Density-matrix conditions for a 12-site piece of the triangular lattice in the attractive Hubbard model

The sites, with one orbital each, lie on a triangular grid:

   1
 2   3   4   5   6
   7       8       9
        10  11      12

The 15 nearest-neighbour bonds are 1–2–3–4–5–6, 10–11, 1–3, 2–7, 3–7, 4–8, 5–8, 6–9, 8–10, 8–11 and 9–12. The Hamiltonian is H = −t Σ hᵢⱼ + U Σ nᵢ↑nᵢ↓, where hᵢⱼ = Σσ (c†ᵢσ cⱼσ + h.c.) hops along a bond. Here t = 1 and U = −4, so energies are in units of t.

We bound E₀, the lowest energy of this finite lattice model with 10 electrons and any spin, by minimizing ⟨H⟩ under conditions that every two-electron density matrix obeys. The dual solutions are verified in interval arithmetic.

Bounds are rounded outwards (lower ones down, upper ones up). Gaps, gains and their percentages come from the printed numbers.

The one-electron levels are −2.890, −2.441, −1.572, −1.021, −0.171, 0, 0.664, 1, 1.214, 1.430, 1.826 and 1.962, so 10 free electrons close a shell below a gap of 0.171. The best determinant found gives E₀ ≤ −26.518 and a Lanczos vector of spin 0 over 627,264 determinants gives E₀ ≤ −28.216, a correlation energy of 1.698.

Averaged over spin rotations and the four permutations of the sites that preserve H, the one- and two-electron density matrices have 2967 distinct entries, which fix ⟨H⟩ and are tied by ⟨Σnᵢ⟩ = 10 and ⟨c†c(Σnᵢ − 10)⟩ = 0. Condition D asks for ⟨A†A⟩ ≥ 0 for every combination A of products cc, which gives blocks of 78 singlet and 66 triplet pairs. Alone, it lets all 45 electron pairs take the ground state of two electrons with the one-body terms divided by 9. That energy is at least −4.0397 for a singlet and −0.5925 for a triplet, so E₀ ≥ 45×(−4.0397) = −181.7865. This puts 2.94 electrons in one orbital.

Q does the same for c†c†, and G for c†c less a constant, with 144 charge and 144 spin operators. T1 and T2 ask for ⟨A†A + AA†⟩ ≥ 0 with A made of ccc or of c†cc, in which three-electron terms cancel. Here their terms lie on at most two sites or on one of the 19 connected triples. Symmetry splits the blocks further.

conditions | largest block | seconds | E₀ ≥ | gap/correlation energy
DQ | 57 | 12 | −181.337 | 9018%
DG | 102 | 17 | −28.807 | 35%
DQG | 102 | 17 | −28.629 | 24%
DQG + T1 | 119 | 20 | −28.557 | 20%
DQG + T2 terms within a bond | 102 | 19 | −28.622 | 24%
DQG + T2 terms on any two sites | 286 | 27 | −28.413 | 12%
DQG + T1 + T2 | 367 | 37 | −28.332 | 6.8%

The optima found violate the missing conditions by these lowest eigenvalues, for A with a unit vector of coefficients over distinct products of spin orbitals.

optimum | Q (singlet, triplet) | G (charge, spin) | T1 (spin ½, 3/2) | T2 (spin ½, 3/2)
D | −1.6, −1.6 | −10, −12 | −2.4, −2.3 | −12, −12
DQ | imposed | −4.0, −4.0 | −0.44, −0.33 | −4.0, −4.0
DG | −0.086, −0.0083 | imposed | −0.074, −0.019 | −0.088, −0.051
DQG | imposed | imposed | −0.036, −0.015 | −0.043, −0.025
DQG + T1 | imposed | imposed | imposed | −0.035, −0.021

A most violated T2 operator at the DQG optimum has 6%, 88% and 6% of its weight on one, two and three sites. Of the 0.297 that T1 and T2 gain together, T1 alone brings 24% and T2 within bonds 2%. Taking one block out of DQG lowers its unrounded bound by 152.179 for G's spin block, 0.174 for Q's singlets, 0.079 for D's singlets, 0.078 for G's charge block and 0.003 for D's triplets, and by under 0.001 for Q's triplets. Some of the uncertified optimal moments compare with the symmetry-averaged trial state's as follows.

moment | DQ | DQG | all five | trial state
⟨n₁⟩ | 0.834 | 0.619 | 0.478 | 0.344
⟨n₂⟩ | 0.786 | 0.683 | 0.699 | 0.718
⟨n₃⟩ | 0.769 | 0.741 | 0.730 | 0.707
⟨n₄⟩ | 0.831 | 1.022 | 1.089 | 1.167
⟨n₅⟩ | 0.826 | 0.822 | 0.774 | 0.712
⟨n₁↑n₁↓⟩ | 3.738 | 0.234 | 0.158 | 0.088
⟨n₂↑n₂↓⟩ | 3.512 | 0.227 | 0.222 | 0.224
⟨n₃↑n₃↓⟩ | 3.430 | 0.245 | 0.223 | 0.208
⟨n₄↑n₄↓⟩ | 3.714 | 0.404 | 0.424 | 0.456
⟨n₅↑n₅↓⟩ | 3.692 | 0.299 | 0.266 | 0.231
⟨h₁₂⟩ | 0.154 | 0.830 | 0.836 | 0.848
⟨h₁₃⟩ | 0.149 | 0.770 | 0.776 | 0.780
⟨h₂₃⟩ | 0.152 | 0.997 | 1.044 | 1.107
⟨h₃₄⟩ | 0.144 | 0.697 | 0.692 | 0.618
⟨h₄₅⟩ | 0.156 | 0.983 | 1.002 | 1.044
⟨S₁·S₂⟩ | −0.012 | −0.048 | −0.052 | −0.055
⟨S₁·S₃⟩ | −0.011 | −0.042 | −0.047 | −0.049
⟨S₂·S₃⟩ | −0.012 | −0.064 | −0.072 | −0.082
⟨S₃·S₄⟩ | −0.011 | −0.029 | −0.035 | −0.030
natural occupation 4 | 0.968 | 1.698 | 1.715 | 1.777
natural occupation 5 | 0.893 | 1.279 | 1.507 | 1.708
natural occupation 6 | 0.839 | 0.507 | 0.297 | 0.276
natural occupation 7 | 0.783 | 0.287 | 0.290 | 0.184

As U varies, the first three rungs give these lower bounds.

U | best determinant | trial spin | E₀ ≤ | DQ | DG | DQG | last gap/correlation energy
−4 | −26.518 | 0 | −28.216 | −181.337 | −28.807 | −28.629 | 24%
1 | −14.121 | 1 | −14.265 | −14.881 | −14.344 | −14.327 | 43%
2 | −12.293 | 1 | −12.828 | −14.320 | −13.084 | −13.035 | 39%
4 | −9.280 | 1 | −10.766 | −13.734 | −11.492 | −11.352 | 39%
8 | −6.402 | 1 | −8.622 | −13.248 | −10.185 | −9.838 | 55%
16 | −4.721 | 0 | −7.047 | −12.920 | −9.454 | −8.874 | 79%